12 repelling beads joined by 18 springs

Classical beads a to l move in three dimensions. Each of the springs ab, ag, al, bc, be, bk, cd, de, dj, ef, eh, fg, gh, hi, hk, ij, jk, kl has the energy r²/2, and each of the 66 pairs of beads adds 1/r, r being their distance. Springs can cross. Enclose the lowest energy E₀.

Bounds are rounded outwards (lower ones down, upper ones up), the best c down, and energies in other dimensions up. Gaps come from the printed bounds.

For any w > 0, 1/r ≥ m(w) − wr²/2 with m = (3/2)w^(1/3), and equality at w = 1/r³. Giving each pair a weight w leaves Σ m(w) plus a quadratic form in the positions, with the matrix Ω = L − L(w), where L is the springs' graph Laplacian and L(w) that of the weights. So Ω ⪰ 0 proves E₀ ≥ Σ m(w).

Equal weights. The degrees are 3, 4, 2, 3, 4, 2, 3, 4, 2, 3, 4, 2, and det(λ − L) = λ(λ − 1)(λ − 3)²(λ² − 9λ + 16)(λ³ − 10λ² + 29λ − 22)². Its lowest nonzero root, 1, must cover the eigenvalue 12w of L(w), so w = 0.08333 (rounded down) and E₀ ≥ 43.24.

Paths. There are 18, 30, 18 pairs at graph distances D = 1, 2, 3. Try w = c/D³. By Cauchy–Schwarz a pair's r² is at most D times the sum of r² along a shortest path, so it loads each spring there by c/D², shared equally among such paths. The loads, divided by c, are
ab de gh jk: 1 + 4/4 + (10/3)/9 = 2.3704
ag dj: 1 + 4/4 + 3/9 = 2.3333
be bk eh hk: 1 + 4/4 + (8/3)/9 = 2.2963
bc ef hi kl: 1 + 3/4 + (11/3)/9 = 2.1574
al cd fg ij: 1 + 2/4 + (7/3)/9 = 1.7593
Loads up to 1 keep Ω ⪰ 0, so c ≈ 0.4219. The unrounded c gives m ≈ 1.1250, 0.5625, 0.3750 and E₀ ≥ 43.87. Testing Ω directly allows c = 0.5541, for 48.04.

Free weights. E is convex in the Gram matrix of the beads, so its minimum in 11 dimensions is easy to find, and its unrounded distances give the best w, here rounded down.
pairs | D | r | w | m
ab de gh jk | 1 | 1.433 | 0.34 | 1.0469
ag dj | 1 | 1.406 | 0.359 | 1.0661
al cd fg ij | 1 | 1.227 | 0.54 | 1.2215
bc ef hi kl | 1 | 1.392 | 0.37 | 1.0769
be bk eh hk | 1 | 1.361 | 0.396 | 1.1015
ac df gi jl | 2 | 2.810 | 0.045 | 0.5335
ae bj dh gk | 2 | 2.148 | 0.1 | 0.6962
af cj di gl | 2 | 2.308 | 0.0813 | 0.6498
ah bg dk ej | 2 | 2.029 | 0.119 | 0.7378
ak bd eg hj | 2 | 1.711 | 0.199 | 0.8757
bf ck ei hl | 2 | 2.307 | 0.0814 | 0.6501
bh ek | 2 | 1.894 | 0.147 | 0.7916
bl ce fh ik | 2 | 1.906 | 0.144 | 0.7862
ad aj dg gj | 3 | 3.012 | 0.0365 | 0.4976
ai cg dl fj | 3 | 3.254 | 0.029 | 0.4608
bi ch el fk | 3 | 2.830 | 0.0441 | 0.5300
cf cl fi il | 3 | 3.119 | 0.0329 | 0.4806
ci fl | 3 | 3.325 | 0.0271 | 0.4506
Ω has the diagonal 1.115, 1.664, 0.572, 1.115, 1.664, 0.572, 1.115, 1.664, 0.572, 1.115, 1.664, 0.572, and exact elimination finds only the positive pivots 1.11, 1.27, 0.284, 0.627, 0.552, 0.219, 0.303, 0.06, 0.01, 0.137, 0.01. So E₀ ≥ 49.997. Weights of 14 digits (0.01 s) give 50.033382, and with the best of 150 descents in 3D,
50.033382 ≤ E₀ ≤ 50.033383.

Relative to the upper bound, the gap is 14% with equal weights, 12% with paths, 4.0% with the best c and under 0.0001% with free weights. The relaxed optimum spans 3 dimensions (numerically), with Σx² = 12.3, 8.31, 8.31 along its principal axes. The best energies found in 1D (72.5353) and in 2D (52.9004) obey the same bound.